Boundary terms in a cluster bound for the spinless model with two repulsions on the plaquette ladder at n = 1/2

Spinless fermions move on an infinite one-dimensional lattice with sites A, B, C and D in each cell. Each cell's bonds, with the far end's cell offset in brackets, are of five types:
  α (in plaquettes): A–B, C–D, with t = 1, V = 4
  β (in plaquettes): A–C, B–D, with t = 1, V = 4
  γ (between plaquettes): B–A(1), D–C(1), with t = 0.5, V = 2
  δ (farther pairs): A–D, B–C, with t = 0, V = 2
  ζ (farther pairs): B–C(1), D–A(1), with t = 0, V = 2
Each site has five bonds.

  H = Σ_bonds [−t T_ij + V q_i q_j],

with T_ij = c†_i c_j + h.c. and q_i = n_i − ½. There are n = 1/2 fermions per site, or 2 per cell, and e is the ground-state energy per site.

Take the cluster A0 B0 C0 D0 A1 B1, with sites numbered 1 to 6 in that order. Sites are named by position, so B1 is site B of cell 1. Which equalities between the means of equivalent operators raise its lower bound on e most, starting from equal weights?

Bounds are rounded outwards (lower ones down, upper ones up). Gaps and percentages come from the printed numbers.

Averaging a ground state over the lattice's symmetries keeps its energy and gives equivalent terms equal means. All sites are equivalent. So if a cluster operator h has the same total coefficient, for each type of term, as one cell of H, then 4e = ⟨h⟩, which is at least the lowest level λ of h over all sectors of particle number. Particle–hole symmetry makes a chemical potential unnecessary. A cluster's means refer to the lowest state of h, or to a mixture if there are several. The cluster has the bonds α 12 34 56, β 13 24, γ 25, δ 14 23, ζ 45. Equal weights give
  h = −(2/3)(T_12 + T_34 + T_56) − (T_13 + T_24 + T_25) + (8/3)(q_1 q_2 + q_3 q_4 + q_5 q_6) + 4(q_1 q_3 + q_2 q_4 + q_2 q_5 + q_4 q_5) + 2(q_1 q_4 + q_2 q_3),
and e ≥ −1.3827. The largest sector has 20 states. Some of the means that should agree are (uncertified)
  T_12 −0.015, T_34 0.035, T_56 0.937;
  q_1 q_2 −0.037, q_3 q_4 −0.040, q_5 q_6 −0.222;
  T_13 0.985, T_24 0.927;
  q_1 q_3 −0.249, q_2 q_4 −0.222.

Upper bounds come from trial states. Uncorrelated sites, filled at random, have energy 0. A Hartree–Fock state (densities that differ by up to 0.71 on equivalent sites) gives e ≤ −1.0778. A matrix-product state of bond dimension 16 gives e ≤ −1.0865. A gap is the distance from a lower bound to −1.0865, relative to the energy 1.0865 gained over the uncorrelated sites.

If operators F and G are equivalent in the lattice, a multiple of F − G may be added to h, and the best one forces ⟨F⟩ = ⟨G⟩. For the five types of operator whose means disagree most, among simple ones on up to three orbitals, imposing just the most violated relation gives
  T_56 − T_12, with mean 0.952: e ≥ −1.2476;
  T_35 − T_46, with mean 0.287: e ≥ −1.3603;
  q_1 q_2 − q_5 q_6, with mean 0.185: e ≥ −1.2700;
  q_2 T_15 − q_5 T_26, with mean 0.154: e ≥ −1.3534;
  q_6 T_45 − q_3 T_45, with mean 0.151: e ≥ −1.3597.
Each step below makes such trials and keeps the best, reoptimizing all coefficients. An arrow is a translation, and ~ another symmetry.
step | F | G | their sites | ⟨F⟩, ⟨G⟩ before | both after | lower bound | its rise as a share of the starting gap
1 | T_56 | T_12 | A1 B1 → A0 B0 | 0.937, −0.015 | 0.308 | −1.2476 | 46%
2 | q_3 q_4 | q_5 q_6 | C0 D0 ~ A1 B1 | −0.055, −0.216 | −0.209 | −1.2116 | 12%
3 | q_5 T_36 | q_4 T_36 | A1 C0 B1 ~ D0 C0 B1 | 0.075, −0.076 | 0.022 | −1.2106 | 0.3%
4 | q_2 q_4 | q_1 q_3 | B0 D0 ~ A0 C0 | −0.076, −0.129 | −0.053 | −1.2039 | 2.3%
5 | q_1 q_2 | q_5 q_6 | A0 B0 → A1 B1 | −0.194, −0.220 | −0.215 | −1.1827 | 7.2%
6 | T_35 | T_46 | C0 A1 ~ D0 B1 | −0.070, −0.119 | −0.105 | −1.1815 | 0.4%
7 | q_2 q_3 | q_1 q_4 | B0 C0 ~ A0 D0 | 0.037, 0.032 | 0.037 | −1.1810 | 0.2%
8 | q_2 T_14 | q_4 T_23 | B0 A0 D0 ~ D0 B0 C0 | 0.005, −0.021 | −0.006 | −1.1808 | 0.1%
9 | q_3 T_14 | q_1 T_23 | C0 A0 D0 ~ A0 B0 C0 | −0.002, −0.010 | −0.007 | −1.1805 | 0.1%

At step 2 the largest mismatch, 0.566 between T_56 and T_34, would have gained 0.0101, against 0.0360 for the one kept. Steps 3, 6, 8 and 9 bring in operators that h did not contain. Rounded to three decimals, the final certificate adds to h
  0.331(T_56 − T_12) − 2.115(q_3 q_4 − q_5 q_6) + 0.409(q_5 T_36 − q_4 T_36) + 2.428(q_2 q_4 − q_1 q_3) + 4.757(q_1 q_2 − q_5 q_6) + 0.169(T_35 − T_46) + 0.699(q_2 q_3 − q_1 q_4) + 0.34(q_2 T_14 − q_4 T_23) + 0.277(q_3 T_14 − q_1 T_23).
With 0, 1, 2, … fermions the lowest levels are about 7.00, −3.84, −4.722, −4.722, −4.722, −3.84, 7.00. The proved minimum gives e ≥ −4.7222/4 ≥ −1.1806. A separate certificate, not shown, has less rounded coefficients, and its own minimum over all particle numbers gives −1.1805.

Optimizing the weights of H's terms imposes 7 relations and gives −1.1911. Whole families add to that:
family | more relations | lower bound | share of that gap closed
+ q_k T_ij | 7 | −1.1798 | 11%
+ T_ij | 1 | −1.1839 | 6.9%
+ q_i q_j | 2 | −1.1908 | 0.3%
+ the families on up to two orbitals together | 3 | −1.1835 | 7.3%
+ the families on up to three orbitals together | 10 | −1.1794 | 11%
The single families' largest mismatches at the optimized weights are q_5 T_36 0.129 against q_4 T_36 −0.132; T_46 0.093 against T_35 −0.195; q_2 q_6 0.081 against q_1 q_5 0.078.
The last row took <0.1 s from a warm start, and the nine chosen relations reach 99.5% of its gain over their starting point.

The gap 0.0929 of the best bound splits among the terms of H by the difference of their uncertified means:
term | coefficient per site | mean in the bound | in the best trial state | part of the gap
T_ij on α bonds | −0.5 | 0.7585 | 0.8202 | −0.0309
q_i q_j on α bonds | 2 | −0.2189 | −0.2332 | −0.0286
T_ij on β bonds | −0.5 | 0.1082 | 0.0747 | 0.0168
q_i q_j on β bonds | 2 | −0.0591 | −0.0945 | −0.0708
T_ij on γ bonds | −0.25 | 0.2946 | 0.1211 | 0.0434
q_i q_j on γ bonds | 1 | −0.0892 | −0.0633 | 0.0259
q_i q_j on δ bonds | 1 | 0.0428 | 0.0838 | 0.0410
q_i q_j on ζ bonds | 1 | −0.0701 | 0.0261 | 0.0962
These approximate parts add up to 0.0930.

Result: −1.1794 ≤ e ≤ −1.0865, a gap of 8.6%. The lower bound comes from adding the families on up to three orbitals together, by a separate certificate that is not shown.